A ring of 14 squares around 1/4 of a flux quantum

· · A B ·
C D E F ·
G H ○ I ·
J K L M N

A flux f = 1/4 threads the hole ○, and the lettered unit squares are field-free, with Neumann walls. Bound the lowest eigenvalue λ₁ of the continuum magnetic Laplacian.

Bounds, including those on the difference between two levels, are rounded outwards (lower ones down, upper ones up). Gaps and that difference come from the printed bounds.

For an upper bound, let ψ have constant modulus, and let its phase change only across the strips from the hole to the outside: I and L of length 1; AE and GH of length 2. They add like resistors, to Σ1/length = 3, so λ₁ ≤ (π/2)²/(14×3) ≤ 0.0588.

From below, split ψ into its means on the squares and a remainder, which costs at least π². That gives 1/λ₁ ≤ 1/a + 1/π², where a is the lowest level of the squares' graph Laplacian, with the phase π/2 on KL. Less 0.0244, that matrix has these Gaussian pivots:

square | neighbours | diagonal | pivot
A | B E | 1.9756 | 1.976
B | A F | 1.9756 | 1.469
C | D G | 1.9756 | 1.976
D | C E H | 2.9756 | 2.469
E | A D F | 2.9756 | 1.890
F | B E I | 2.9756 | 1.339
G | C H J | 2.9756 | 2.328
H | D G K | 2.9756 | 1.718
I | F M | 1.9756 | 1.179
J | G K | 1.9756 | 1.354
K | H J L | 2.9756 | 1.049
L | K M | 1.9756 | 1.022
M | I L N | 2.9756 | 1.026
N | M | 0.9756 | 0.00067

All 14 are positive, so a > 0.0244 and λ₁ ≥ 0.0243. On Crouzeix–Raviart triangles of diameter h:

h | edges | Liu's bound | linear Ritz | gap/Ritz | time
1 | 95 | 0.0271 | 0.0358 | 24% | 20 ms
1/2 | 358 | 0.0293 | 0.0328 | 11% | 30 ms
1/4 | 1388 | 0.0302 | 0.0317 | 4.7% | 60 ms
1/8 | 5464 | 0.03068 | 0.03123 | 1.8% | 0.2 s

Given Liu's bound on a higher level, Lehmann–Goerisch with quartic elements encloses two.

f | graph bound | given | λ₁ | λ₂ | strips' bound
1/16 | 0.00154 | λ₃ ≥ 0.445 | 0.001973 to 0.001974 | 0.3575 to 0.3577 | π²/2688 ≤ 0.00368
1/8 | 0.00618 | λ₃ ≥ 0.471 | 0.007863 to 0.007864 | 0.3267 to 0.3268 | π²/672 ≤ 0.0147
1/4 | 0.0243 | λ₃ ≥ 0.52 | 0.03095 to 0.03096 | 0.2572 to 0.2573 | π²/168 ≤ 0.0588
3/8 | 0.0530 | λ₃ ≥ 0.554 | 0.06711 to 0.06713 | 0.1907 to 0.1908 | 3π²/224 ≤ 0.133
7/16 | 0.0692 | λ₃ ≥ 0.563 | 0.08737 to 0.08738 | 0.1626 to 0.1627 | 7π²/384 ≤ 0.180
1/2 | 0.0790 | λ₃ ≥ 0.566 | 0.09916 to 0.09917 | 0.1482 to 0.1483 | π²/42 ≤ 0.235

At f = 1/2 they avoid crossing by 0.0490 to 0.0492, and the lower quartic state has these probabilities, in percent and uncertified:

   ·    ·  9.5  8.5    ·
12.7 11.3  8.7  5.8    ·
11.7 10.0    ○  1.4    ·
10.6  7.5  2.2  0.1 <0.1